An electron in a hexagonal nanocrystal with 25 facets

In nm, the crystal is cut out by z ≥ −3, x ≤ 3, 2x − z ≤ 7, 2x + z ≤ 6 and x + 2z ≤ 8, with their images under rotations by 60° about z. Bound the lowest eigenvalue λ of the continuum −∇² with hard walls, and the confinement energy 38.1λ/m meV for an effective mass of m = 0.04 electron masses.

Bounds are rounded outwards (lower ones down, upper ones up). Gaps, percentages and energies in meV come from the printed bounds.

facet | copies | corners | area | distance from (0, 0, 0) | copies×area/distance
z = −3 | 1 | (−2, −2√3/3, −3), (0, −4√3/3, −3), (2, −2√3/3, −3), (2, 2√3/3, −3), (0, 4√3/3, −3), (−2, 2√3/3, −3) | 8√3 | 3 | 8√3/3
x = 3 | 6 | (3, −√3, −1), (3, √3, −1), (3, √3, 0), (3, −√3, 0) | 2√3 | 3 | 4√3
2x − z = 7 | 6 | (2, −2√3/3, −3), (2, 2√3/3, −3), (3, √3, −1), (3, −√3, −1) | 5√15/3 | 7√5/5 | 50√3/7
2x + z = 6 | 6 | (3, −√3, 0), (3, √3, 0), (4/3, 4√3/9, 10/3), (4/3, −4√3/9, 10/3) | 65√15/27 | 6√5/5 | 325√3/27
x + 2z = 8 | 6 | (4/3, −4√3/9, 10/3), (4/3, 4√3/9, 10/3), (0, 0, 4) | 8√15/27 | 8√5/5 | 10√3/9

The volume is 8√3 + 12√3 + 70√3/3 + 260√3/9 + 128√3/27 = 2078√3/27, and a ball of that volume has a lower level (Faber–Krahn), so λ ≥ 0.9827. A trial state that is constant on scaled copies of the surface gives λ ≤ π²Σ(area/distance)/(3×volume) ≈ π²×46.692/(3×133.30), at most 1.153.

The section at height z has the area S = 49√3/2 + 7√3 z + √3 z²/2 for −3 ≤ z ≤ −1, 18√3 for −1 ≤ z ≤ 0, 18√3 − 6√3 z + √3 z²/2 for 0 ≤ z ≤ 10/3 and 128√3 − 64√3 z + 8√3 z² for 10/3 ≤ z ≤ 4. By Faber–Krahn in the plane it costs at least V = (2.4048255…)²π/S, so the lowest level of −f″ + Vf is a lower bound. With each slab's least V, integrate −f″ + Vf = 0.939f downwards from f(4) = 0:

down to z | largest S | V ≥ | −f′/f
3.6 | 2.217 | 8.19 | 3.40
3.2 | 6.790 | 2.67 | 1.80
2.8 | 8.868 | 2.04 | 1.32
2.4 | 11.22 | 1.61 | 1.04
2 | 13.86 | 1.31 | 0.844
1.6 | 16.77 | 1.08 | 0.674
1.2 | 19.95 | 0.910 | 0.522
0.8 | 23.42 | 0.775 | 0.376
0.4 | 27.16 | 0.668 | 0.231
0 | 31.18 | 0.582 | 0.078
−0.4 | 31.18 | 0.582 | −0.065
−0.8 | 31.18 | 0.582 | −0.217
−1.2 | 31.18 | 0.582 | −0.397
−1.6 | 29.13 | 0.623 | −0.628
−2 | 25.25 | 0.719 | −0.961
−2.4 | 21.65 | 0.839 | −1.63
−2.8 | 18.33 | 0.991 | −4.61
−3 | 15.28 | 1.18 | −56

With no node, λ ≥ 0.939. Among states even under x → −x and y → −y, Liu's Crouzeix–Raviart bound (12925 faces) puts the first two levels above 0.961 and 1.73. Given the second, Lehmann–Goerisch turns each Ritz upper bound into a lower one, here with polynomials on 90 tetrahedra:

degree | functions | lower | upper | gap/upper | time
2 | 108 | 0.997 | 1.062 | 6.1% | 20 ms
3 | 378 | 1.0337 | 1.0358 | 0.20% | 50 ms
4 | 912 | 1.03471 | 1.03516 | 0.043% | 0.1 s
6 | 3132 | 1.034964 | 1.035026 | 0.0060% | 0.7 s

With 1.034964 ≤ λ ≤ 1.035026, the energy is 985.803 to 985.863 meV, of which Faber–Krahn proves 95% and the slices 91%. The lowest level that is odd under x → −x lies in [2.1355, 2.1384], by the same method, so it is 1048.2 to 1051.1 meV higher.